Consistent marginals for the domain-wall-conserving Ising chain

Each site n ∈ ℤ has a spin ½, with Pauli matrices Xₙ, Yₙ, Zₙ, and

H = Σₙ [−Zₙ + XₙZₙ₊₁Xₙ₊₂ + 0.5 XₙXₙ₊₁ − 2 Xₙ].

Bound the ground-state energy per site, e, by requiring a cluster's density matrix to look translation invariant.

Gaps and percentages come from the printed, rounded numbers, unless stated otherwise.

On sites 1, 2, 3, sharing each term equally among its copies gives

K = −(1/3) (Z₁ + Z₂ + Z₃) + X₁Z₂X₃ + (1/4) (X₁X₂ + X₂X₃) − (2/3) (X₁ + X₂ + X₃),

whose translates add up to H. The lowest of the 8 levels of K is −2.1350. So e ≥ −2.135 (bounds are verified and rounded outwards). Averaged over translations, the true state has the same reduced density matrix (marginal) on sites 1, 2 and on 2, 3, and minimizing ⟨K⟩ under that condition raises the bound to −1.736. To see what matters, each row below requires one more operator to have the same mean on all its copies in the cluster. Each was picked for its gain and simplicity, from up to 13 tried at that step.

operator | copies' means in the previous optimal density matrix | e ≥ | part of the full gain so far | lost if only this row is dropped (from unrounded values)
Zₙ | 0.37, −0.73, 0.37 | −1.911 | 56% | 25%
ZₙXₙ₊₁ | 0.65, −0.10 | −1.842 | 73% | 31%
Xₙ | −0.03, 0.47, 0.69 | −1.782 | 88% | 24%
XₙXₙ₊₁ | 0.13, −0.11 | −1.737 | 99.7% | 11%

The multipliers of these conditions add terms that cancel between translates. Rounded, they give the certificate

K′ = −Z₁ + X₁Z₂X₃ + 0.5 X₁X₂ − X₁ − X₂ + 0.6 Z₁X₂ − 0.6 Z₂X₃.

The lowest of the 8 levels of K′ is −(10 + √57)/10 ≈ −1.7550. So e ≥ −1.755. The last row's −1.737 uses the multipliers before rounding, and the full −1.736 uses all the conditions, in separate certificates.

Matrix-product states of bond dimension χ give e ≤ −1.642 (χ = 2), −1.651 (χ = 4) and −1.653 (χ = 8 to 32). The best product state found has −1.546, so the correlation energy is about 0.107. The table's three lower bounds impose no condition, equal means for the terms of H, and equal marginals. The gap from the third to −1.653 is given relative to the correlation energy.

cluster | states | no condition | terms of H | marginals | gap | time
1, 2, 3 | 8 | −2.135 | −1.859 | −1.736 | 78% | 0.2 s
1…4 | 16 | −2.086 | −1.741 | −1.733 | 75% | 0.02 s
1…5 | 32 | −2.042 | −1.721 | −1.697 | 41% | 0.03 s
1…6 | 64 | −1.976 | −1.699 | −1.673 | 19% | 0.1 s
1…7 | 128 | −1.916 | −1.686 | −1.669 | 15% | 2 s

Hence −1.669 ≤ e ≤ −1.653. The lower bound comes from the marginals on sites 1…7, by a separate certificate that is not printed. On sites 1…7, operators outside H close 52% of the gap left at −1.686.

uncertified mean | optimum on 3 spins | on 7 | trial state
Zₙ | 0.568 | 0.497 | 0.434
XₙZₙ₊₁Xₙ₊₂ | −0.547 | −0.479 | −0.475
XₙXₙ₊₁ | 0.086 | 0.119 | 0.176
Xₙ | 0.332 | 0.376 | 0.417
ZₙXₙ₊₁ | 0.016 | 0.008 | −0.019

The optimum has entropy 0.71 bits on sites 1, 2, 3 but 1.18 on 1, 2, a drop that no translation-invariant state can have. On 1…7 the drop is 0.29 bits.

With coefficient g on O = Xₙ, equal marginals within sites 1…6 and freshly optimized trial states with χ ≤ 16 give:

g | e ≥ | e ≤ | product state | gap | ⟨O⟩ at the optimum | in the trial state
−0.5 | −1.374 | −1.331 | −1.150 | 24% | 0.073 | 0.075
−1 | −1.431 | −1.388 | −1.226 | 27% | 0.154 | 0.156
−2 | −1.673 | −1.653 | −1.546 | 19% | 0.398 | 0.417
−3 | −2.500001 | −2.499999 | −2.500000 | too little correlation energy | 1.000 | 1.000
−4 | −3.500001 | −3.499999 | −3.500000 | too little correlation energy | 1.000 | 1.000